Local energies for two electrons on two fused pentagons

The bonds ⟨ij⟩ are 1–2, 1–5, 1–8, 2–3, 3–4, 4–5, 5–6, 6–7, 7–8. An up and a down electron hop with amplitude −t, and have energy U on the same site and V on bonded sites. Enclose the lowest eigenvalue E₀ for
  (a) t = 1; U = 6; V = −1
  (b) t = 3 on 1–5 and 1 elsewhere; U = 12; V = 0

Bounds are rounded outwards (lower ones down, upper ones up). Percentages come from the rounded numbers as printed.

(a) Let ψ depend on the particles' sites, in the order named. No off-diagonal element is positive, so by Perron–Frobenius some ground state is nonnegative and has every symmetry. Up to the site permutations (1 5)(2 4)(6 8) and (2 8)(3 7)(4 6), and exchanging the electrons, the amplitudes (with their weights) are ψ₁ on [1,1] (2), ψ₂ on [1,2] (8), ψ₃ on [1,3] (8), ψ₄ on [1,4] (8), ψ₅ on [1,5] (2), ψ₆ on [2,2] (4), ψ₇ on [2,3] (8), ψ₈ on [2,4] (4), ψ₉ on [2,6] (4), ψ₁₀ on [2,7] (8), ψ₁₁ on [2,8] (4), ψ₁₂ on [3,3] (2), ψ₁₃ on [3,7] (2). The weight w counts the configurations that share an amplitude. H is symmetric for the squared norm Σ wψ², and ⟨H⟩ = Σ wψ(Hψ)/Σ wψ². On the amplitudes, H acts as
  (Hψ)₁ = 6ψ₁ − 4ψ₂ − 2ψ₅
  (Hψ)₂ = −ψ₁ − ψ₂ − ψ₃ − ψ₄ − ψ₆ − ψ₁₁
  (Hψ)₃ = −ψ₂ − ψ₃ − ψ₄ − ψ₇ − ψ₁₀
  (Hψ)₄ = −ψ₂ − ψ₃ − ψ₅ − ψ₈ − ψ₉
  (Hψ)₅ = −2ψ₁ − 4ψ₄ − ψ₅
  (Hψ)₆ = −2ψ₂ + 6ψ₆ − 2ψ₇
  (Hψ)₇ = −ψ₃ − ψ₆ − ψ₇ − ψ₈ − ψ₁₂
  (Hψ)₈ = −2ψ₄ − 2ψ₇
  (Hψ)₉ = −2ψ₄ − 2ψ₁₀
  (Hψ)₁₀ = −ψ₃ − ψ₉ − ψ₁₁ − ψ₁₃
  (Hψ)₁₁ = −2ψ₂ − 2ψ₁₀
  (Hψ)₁₂ = −4ψ₇ + 6ψ₁₂
  (Hψ)₁₃ = −4ψ₁₀
The row sums are 0, −6, −5, −5, −7, 2, −5, −4, −4, −4, −4, 2, −4, so E₀ ≥ −7 (Gershgorin).

For any positive ψ, the lowest level is a weighted average of the entry-by-entry ratios Hψ/ψ, as the overlap of ψ with that nonnegative ground state shows. So the least ratio is a lower bound (Barta), while ⟨H⟩ is an upper bound. ψ = (2, 3, 3, 3, 4, 1, 2, 2, 2, 2, 2, 1, 2) gives Hψ = (−8, −14, −13, −14, −20, −4, −9, −10, −10, −9, −10, −2, −8), with ratios of about −4, −4.67, −4.33, −4.67, −5, −4, −4.5, −5, −5, −4.5, −5, −2, −4. The least gives E₀ ≥ −5, and ⟨H⟩ = (−32 − 336 − 312 − 336 − 160 − 16 − 144 − 80 − 80 − 144 − 80 − 4 − 32)/(8 + 72 + 72 + 72 + 32 + 4 + 32 + 16 + 16 + 32 + 16 + 2 + 8) = −878/191 ≤ −4.5968.

ψ = (8, 12, 11, 12, 18, 4, 7, 8, 8, 7, 8, 3, 6) gives Hψ = (−36, −55, −49, −57, −82, −14, −33, −38, −38, −33, −38, −10, −28), with ratios of about −4.5, −4.58, −4.45, −4.75, −4.56, −3.5, −4.71, −4.75, −4.75, −4.71, −4.75, −3.33, −4.67. The least gives E₀ ≥ −19/4 = −4.75, and ⟨H⟩ = (−576 − 5280 − 4312 − 5472 − 2952 − 224 − 1848 − 1216 − 1216 − 1848 − 1216 − 60 − 336)/(128 + 1152 + 968 + 1152 + 648 + 64 + 392 + 256 + 256 + 392 + 256 + 18 + 72) = −4426/959 ≤ −4.6152.

Hence −4.75 ≤ E₀ ≤ −4.6152, a gap of 3.7% of the trial energy's depth below the best unsymmetrized configuration (at −1). Numerically (uncertified) E₀ ≈ −4.6204, so the lower bound has 96% of the slack.

(b) Now
  (Hψ)₁ = 12ψ₁ − 4ψ₂ − 6ψ₅
  (Hψ)₂ = −ψ₁ − ψ₃ − 3ψ₄ − ψ₆ − ψ₁₁
  (Hψ)₃ = −ψ₂ − 3ψ₃ − ψ₄ − ψ₇ − ψ₁₀
  (Hψ)₄ = −3ψ₂ − ψ₃ − ψ₅ − ψ₈ − ψ₉
  (Hψ)₅ = −6ψ₁ − 4ψ₄
  (Hψ)₆ = −2ψ₂ + 12ψ₆ − 2ψ₇
  (Hψ)₇ = −ψ₃ − ψ₆ − ψ₈ − ψ₁₂
  (Hψ)₈ = −2ψ₄ − 2ψ₇
  (Hψ)₉ = −2ψ₄ − 2ψ₁₀
  (Hψ)₁₀ = −ψ₃ − ψ₉ − ψ₁₁ − ψ₁₃
  (Hψ)₁₁ = −2ψ₂ − 2ψ₁₀
  (Hψ)₁₂ = −4ψ₇ + 12ψ₁₂
  (Hψ)₁₃ = −4ψ₁₀
The row sums are 2, −7, −7, −7, −10, 8, −4, −4, −4, −4, −4, 8, −4, so E₀ ≥ −10.

ψ = (3, 4, 4, 5, 6, 1, 2, 3, 3, 2, 2, 1, 2) gives Hψ = (−16, −25, −25, −28, −38, 0, −9, −14, −14, −11, −12, 4, −8), with ratios of about −5.33, −6.25, −6.25, −5.6, −6.33, 0, −4.5, −4.67, −4.67, −5.5, −6, 4, −4. The least gives E₀ ≥ −19/3 ≥ −6.3334, and ⟨H⟩ = (−96 − 800 − 800 − 1120 − 456 − 144 − 168 − 168 − 176 − 96 + 8 − 32)/(18 + 128 + 128 + 200 + 72 + 4 + 32 + 36 + 36 + 32 + 16 + 2 + 8) = −506/89 ≤ −5.6853.

ψ = (5, 6, 6, 7, 10, 1, 2, 3, 4, 3, 3, 1, 2) gives Hψ = (−24, −36, −36, −41, −58, −4, −11, −18, −20, −15, −18, 4, −12), with ratios of about −4.8, −6, −6, −5.86, −5.8, −4, −5.5, −6, −5, −5, −6, 4, −6. The least gives E₀ ≥ −6, and ⟨H⟩ = (−240 − 1728 − 1728 − 2296 − 1160 − 16 − 176 − 216 − 320 − 360 − 216 + 8 − 48)/(50 + 288 + 288 + 392 + 200 + 4 + 32 + 36 + 64 + 72 + 36 + 2 + 8) = −531/92 ≤ −5.7717.

Hence −6 ≤ E₀ ≤ −5.7717, a gap of 4.0% of the trial energy's depth below the best unsymmetrized configuration (at 0). Numerically E₀ ≈ −5.7994, so the lower bound has 88% of the slack.